The order of 2 forms of C₅H₄O₂, by two-sided energy bounds

A. 2-Pyrone, C₅H₄O₂, is the planar ring O–C(O)–CH–CH–CH–CH, numbered 1 to 6 in that order, with O7 on C2. The ring atoms lie on a circle in the yz plane, with z pointing from its centre to O1 and numbers increasing from +z towards +y, and outside bonds are radial. It has O1–C2 = 1.39, C2–C3 = 1.47, C3–C4 = 1.36, C4–C5 = 1.44, C5–C6 = 1.36, C6–O1 = 1.33, C2–O7 = 1.20 and C–H = 1.09 Å. Its state is the lowest ¹A′ in Cs, from π₁² π₂² π₃² π₄².
B. 4-Pyrone, C₅H₄O₂, is the planar ring O–CH–CH–C(O)–CH–CH, numbered 1 to 6 in that order, with O7 on C4. The ring atoms lie on a circle in the yz plane, with z pointing from its centre to O1 and numbers increasing from +z towards +y, and outside bonds are radial. Its bonds, and their symmetric copies, are O1–C2 = 1.34, C2–C3 = 1.36, C3–C4 = 1.47, C4–O7 = 1.23 and C–H = 1.09 Å. Its state is the lowest ¹A₁ in C₂v, from π₁² π₂² π₃² π₄².

At each geometry Ĥ is the Coulomb Hamiltonian of 8 π electrons (42 more are frozen) in 7 orbitals: the highest occupied π orbitals of restricted Hartree–Fock in cc-pVDZ, and the virtual combinations that complete the STO-3G π space by largest overlap. Its rounded integrals define a finite-basis problem, not the continuum one. Bound the energy differences, in mEh, from k Lanczos steps on each Hartree–Fock (HF) determinant. Bounds are rounded outwards. Widths are taken from the printed bounds; other table entries, intermediate steps and diagnostics use unrounded values.

As exceptions, Ritz differences, bounds on differences and percentages based on them come from bounds that are already rounded. The percentage after “at least” is rounded down.

Count each spectrum from its own HF energy (−341.398 Eh for A), so that the first Lanczos element is a₁ = 0. Later diagonal elements are a_k, and off-diagonal ones b_k. β is the second level rounded down, proved by an untimed Cholesky factorization of the whole matrix with its lowest state lifted. Percentages are the largest uncertified weights of excitations.
form | HF energy | states | second level | β | largest part of b₁² | b₁ | a₂ | b₂
A | 0 | 490 | 75% π₄ → π₅ | 216 | 9.1% π₃ π₄ → π₅ π₇ | 245.37 | 920.59 | 415.45
B | 15.96462 | 260 | 67% π₄ → π₅ | 242 | 10% π₃² → π₆² | 248.07 | 895.31 | 410.11

The lowest Ritz value U is an upper bound, and Temple's U − σ²/(β − U) a lower one. Lehmann's, the best from the same moments, is the lowest level after adding the diagonal element that makes β an eigenvalue. Take k = 2. For A, U = 920.59/2 − √(920.59²/4 + 245.37²) ≈ −61.32, with the residual σ = 415.45×61.32/√(245.37² + 61.32²) = 100.73, so Temple gives −61.32 − 100.73²/277.32 ≈ −98. Lehmann's extra element is 216 + 415.45²/(920.59 − 216 + 245.37²/216) = 391.5, which gives −91.9. For B, U = 895.31/2 − √(895.31²/4 + 248.07²) ≈ −64.14, with the residual σ = 410.11×64.14/√(248.07² + 64.14²) = 102.66, so Temple gives −64.14 − 102.66²/306.14 ≈ −98.6. Lehmann's extra element is 242 + 410.11²/(895.31 − 242 + 248.07²/242) = 427.3, which gives −92.7.

To enclose the difference between B and A (uncertified, 13.81), start from that of the HF energies, add a bound on the first one's correlation energy, and subtract the opposite bound on the second's. The correlation energies shown use Lehmann's bound:
k | ms | correlation, A | correlation, B | Ritz difference (no bound) | Temple | Lehmann | width/difference
1 | 1 | [−278.8, 0] | [−254.3, 0] | 16.0 | [−238.4, 294.8] | [−238.4, 294.8] | 39
2 | 2 | [−91.9, −61.3] | [−92.7, −64.1] | 13.2 | [−21.4, 49.8] | [−15.5, 43.8] | 4.3
3 | 2 | [−75.1, −68.7] | [−76.5, −71.3] | 13.36 | [6.5, 22.2] | [8.1, 19.8] | 0.85
4 | 2 | [−72.4, −70.5] | [−74.3, −72.7] | 13.76 | [11.0, 16.9] | [12.1, 15.7] | 0.26
6 | 3 | [−71.52, −71.28] | [−73.65, −73.48] | 13.76 | [13.36, 14.29] | [13.59, 14.01] | 0.030
8 | 4 | [−71.459, −71.426] | [−73.608, −73.591] | 13.80 | [13.753, 13.908] | [13.782, 13.833] | 0.0037
10 | 4 | [−71.452, −71.448] | [−73.603, −73.600] | 13.81 | [13.807, 13.824] | [13.809, 13.817] | 0.00058

Against the uncertified −71.45 and −73.60, the printed upper bounds at k = 4 are off by 0.95 and 0.9, which cancel to 0.05 in their difference. In the enclosure they add, along with Lehmann's 0.95 and 0.7, to 3.5 before its own rounding. The first row to prove that B lies above A is k = 3. Correlation within this space lowers the difference by at least 13%.

form | largest weights (uncertified) | correlation, k = 10 | above A | kJ/mol | CCSD(T), kJ/mol
A | 91% RHF and 1.1% π₄² → π₅² | [−71.452, −71.448] | 0 | 0 | 0
B | 91% RHF and 1.2% π₃ π₄ → π₅ π₆ | [−73.603, −73.600] | [13.809, 13.817] | [36.25, 36.28] | 44.4

The last column, uncertified, correlates the valence electrons in all of cc-pVDZ. It puts B 22% above the middle of its interval, an effect of the small space that the bounds do not cover.